The magnetization curve of the spin-1 XXZ chain with single-ion anisotropy and biquadratic exchange

Each site n ∈ ℤ has a spin Sₙ of length 1 (ħ = 1), and

H = H₀ − h Sᶻ_total, with H₀ = Σₙ [SˣₙSˣₙ₊₁ + SʸₙSʸₙ₊₁ + 0.5 SᶻₙSᶻₙ₊₁ − 0.25 (Sᶻₙ)² − (Sₙ·Sₙ₊₁)²].

Bound M, the ground state's Sᶻ per site, for h ≥ 0.

Bounds on energies, M and h are rounded outwards (lower ones down, upper ones up). Widths come from the printed bounds.

Let e(h) be the ground-state energy per site. At h = 2.8, the translates of

K = 0.5 (Sˣ₁Sˣ₂ + Sʸ₁Sʸ₂) + 0.5 (Sˣ₂Sˣ₃ + Sʸ₂Sʸ₃) + 0.25 Sᶻ₁Sᶻ₂ + 0.25 Sᶻ₂Sᶻ₃ + 0.3 (Sᶻ₁)² − 0.85 (Sᶻ₂)² + 0.3 (Sᶻ₃)² − 0.5 (S₁·S₂)² − 0.5 (S₂·S₃)² − 0.6 Sᶻ₁ − 1.6 Sᶻ₂ − 0.6 Sᶻ₃

add up to H. The lowest sectors of K begin at −4.093 for total Sᶻ = −1 (6 states), −4.725 for 0 (7), −4.737 for 1 (6) and −3.734 for 2 (3). So e(2.8) ≥ −4.737.

Below, L ≤ e comes in the same way from clusters of up to seven spins, with optimized weights. These are separate certificates, which are not printed, and L(2.8) = −4.38 improves on the bound from K. A matrix-product state with ⟨H₀⟩ ≤ ε and magnetization m (both rounded safely) gives e ≤ U = ε − hm, rounded up. Reversing all spins shows that M ≥ 0 for h > 0. A ground state at h is a trial state at h′, so (h′ − h)M ≤ U(h) − L(h′), and the best h′ on each side gives the last column. A cluster certificate proves M = 1 for h > 4.350.

h | ε | m | U | L | proved M
0 | −3.9726 | 0 | −3.9726 | −4.042 | within ±0.12
0.4 | −3.9662 | 0.024 | −3.9758 | −4.05 | 0 to 0.16
0.8 | −3.9456 | 0.0584 | −3.9923 | −4.072 | 0 to 0.19
1.2 | −3.9092 | 0.0947 | −4.0228 | −4.108 | 0 to 0.23
1.6 | −3.8529 | 0.1348 | −4.0685 | −4.159 | 0.01 to 0.26
2 | −3.7676 | 0.182 | −4.1316 | −4.217 | 0.05 to 0.32
2.4 | −3.6462 | 0.2372 | −4.2154 | −4.288 | 0.08 to 0.37
2.8 | −3.4869 | 0.2983 | −4.3221 | −4.38 | 0.13 to 0.44
3.2 | −3.2639 | 0.3725 | −4.4559 | −4.506 | 0.20 to 0.51
3.6 | −2.9353 | 0.4689 | −4.6233 | −4.668 | 0.30 to 0.59
4 | −2.3786 | 0.6147 | −4.8374 | −4.857 | 0.42 to 0.79
4.4 | −0.75 | 1 | −5.15 | −5.15 | 1

The trial magnetization rises at every step of this grid until it saturates.

At h = 2, the rows 0.4 and 2.8 give (−4.05 + 4.1316)/1.6 ≤ M ≤ (−4.1316 + 4.38)/0.8. That interval depends on the cluster as follows. The row S₁S₂S₃ beats the −4.737 of K on the same cluster, because K has simple weights in place of the optimal ones.

cluster | L(0.4) | L(2.8) | M(2) | width, as a part of saturation | time
S₁S₂ | −5.836 | −5.836 | 0 to 1 | 100% | 0.03 s
S₁S₂S₃ | −4.301 | −4.735 | 0 to 0.76 | 76% | 0.06 s
S₁…S₄ | −4.292 | −4.485 | 0 to 0.45 | 45% | 0.09 s
S₁…S₅ | −4.111 | −4.462 | 0.01 to 0.42 | 41% | 0.5 s
S₁…S₆ | −4.103 | −4.413 | 0.01 to 0.36 | 35% | 3 s
up to 7 spins | −4.05 | −4.38 | 0.05 to 0.32 | 27% | 6 s

The rounded table can't prove an exactly flat plateau, but it limits how wide one can be. A state of magnetization M has ⟨H₀⟩ ≥ L + hM for every row of the first table. To be a ground state it must lie at or below every trial energy, which is possible only between the fields listed here for chosen values of M.

M | ⟨H₀⟩ ≥ | lowest h | highest h
0 | −4.042 | 0 | (−3.9092 + 4.042)/0.0947 ≤ 1.41
1/2 | −2.857 | (−2.857 + 3.2639)/(0.5 − 0.3725) ≥ 3.19 | (−2.3786 + 2.857)/(0.6147 − 0.5) ≤ 4.18